Anisotropic chiral Rabi model with a Kerr term: lowest level of a sector

A doublet (σz = ±1, σ₊ = σ₋† = |↑⟩⟨↓|) couples to untruncated oscillators a and b. In units of a's quantum,
H = a†a + 1.5b†b + 0.5σz + 0.25a†²a² + 0.2(aσ₊ + a†σ₋) + 0.6(b†σ₊ + bσ₋).
Enclose the lowest energy E among the states that H connects to |0,0,↓⟩ (no quanta in a, none in b).

Bounds are rounded outwards (lower ones down, upper ones up). Gaps, misses and percentage errors come from the printed numbers.

aσ₊ annihilates |0,0,↓⟩, and b†σ₊ and a†σ₋ alternately generate |0,0,↓⟩, |0,1,↑⟩, |1,1,↓⟩, |1,2,↑⟩, |2,2,↓⟩, …. In this chain d(n) = ⟨n|H|n⟩ and β(n) = ⟨n−1|H|n⟩², counting sites from 0.
|j,j,↓⟩: d(2j) = j + 1.5j − 0.5 + 0.25j(j−1) = 0.25j² + 2.25j − 0.5, β(2j) = 0.04j.
|j,j+1,↑⟩: d(2j+1) = j + 1.5(j+1) + 0.5 + 0.25j(j−1) = 0.25j² + 2.25j + 2, β(2j+1) = 0.36(j+1).
Thus d = −0.5, 2, 2, 4.5, 5, 7.5, 8.5, 11, … and β = 0, 0.36, 0.04, 0.72, 0.08, 1.08, 0.12, 1.44, ….

For any weight q > 0, a link can lower the energy by at most qψ(n)² + (β/q)ψ(n−1)², by a completed square. So H ≥ diag R, with R(n) = d(n) − q(n) − β(n+1)/q(n+1) and q(0) = 0. The weights q(2j) = 2.5j and q(2j+1) = 2.5(j+1) give
R(2j) = 0.25j² + 2.25j − 0.5 − 2.5j − 0.144 = 0.25j² − 0.25j − 0.644,
R(2j+1) = 0.25j² + 2.25j + 2 − 2.5(j+1) − 0.016 = 0.25j² − 0.25j − 0.516.
So R = −0.644, −0.516, −0.644, −0.516, −0.144, … and E ≥ R(0) = −0.644.

Now keep sites 0 to 3 exact. For the tail, q(2j) = 2j and q(2j+1) = 2(j+1) give
R(2j) = 0.25j² + 2.25j − 0.5 − 2j − 0.18 = 0.25j² + 0.25j − 0.68,
R(2j+1) = 0.25j² + 2.25j + 2 − 2(j+1) − 0.02 = 0.25j² + 0.25j − 0.02.
Beyond site 3, R(n) ≥ R(4) = 0.82 ≥ x = −0.6375, so there the pivots of H − x, eliminated inwards by p(n) = d(n) − x − β(n+1)/p(n+1), are at least q(n). From q(4) = 4, rounding down:
p(3): 5.1375 − 0.08/4 → 5.1175
p(2): 2.6375 − 0.72/5.1175 → 2.4968
p(1): 2.6375 − 0.04/2.4968 → 2.6214
p(0): 0.1375 − 0.36/2.6214 → 0.0001
All are positive, so E ≥ −0.6375. The state ψ = (100, −23, 2) has Σψ² = 10533 and Σdψ² = −5000 + 1058 + 8 = −3934, and the links subtract 2(2300√0.36 + 46√0.04) ≥ 2778.4, so ⟨H⟩ ≤ (−3934 − 2778.4)/10533 ≤ −0.6372.

The coupling lowers the level by S = d(0) − E ≈ 0.137. Each row is a separate certificate, whose pivots keep more digits than the worked ones.
last site kept | lower (pivots) | upper (chain cut there) | gap/S | time
1 | −0.63754 | −0.63654 | 0.0073 | 5 ms
2 | −0.637349 | −0.637293 | 4.1e-4 | 4 ms
3 | −0.63733570 | −0.63733552 | 1.3e-6 | 4 ms
4 | −0.6373356482 | −0.6373356440 | 3.1e-8 | 5 ms

The bound −0.644 misses by 4.9% of S, of which 95.6% is ⟨R⟩ − R(0) and 4.4% the dropped squares. Uncertified, ⟨a†a⟩ ≈ 3.28e-4, ⟨b†b⟩ ≈ 0.0501 and ⟨σz⟩ ≈ −0.900.

Second-order perturbation theory about site 0 gives −0.5 − 0.36/2.5 ≈ −0.64400, which is too low by 4.9% of S. Fourth order adds (0.36/2.5²)(0.36/2.5 − 0.04/2.5) ≈ 0.00737, and the sum, −0.63663, is too high by 0.52% of S.

With the couplings scaled by λ, new round weights, and the miss and S taken from each row's upper bound:
λ | bound from the least R | E | its miss/S
0.25 | −0.5090000 | [−0.5089714, −0.5089713] | 0.32%
0.5 | −0.536000 | [−0.535552, −0.535551] | 1.3%
1.5 | −0.8240 | [−0.7938, −0.7937] | 10%
2 | −1.0760 | [−0.9920, −0.9919] | 17%
3 | −1.644 | [−1.476, −1.475] | 17%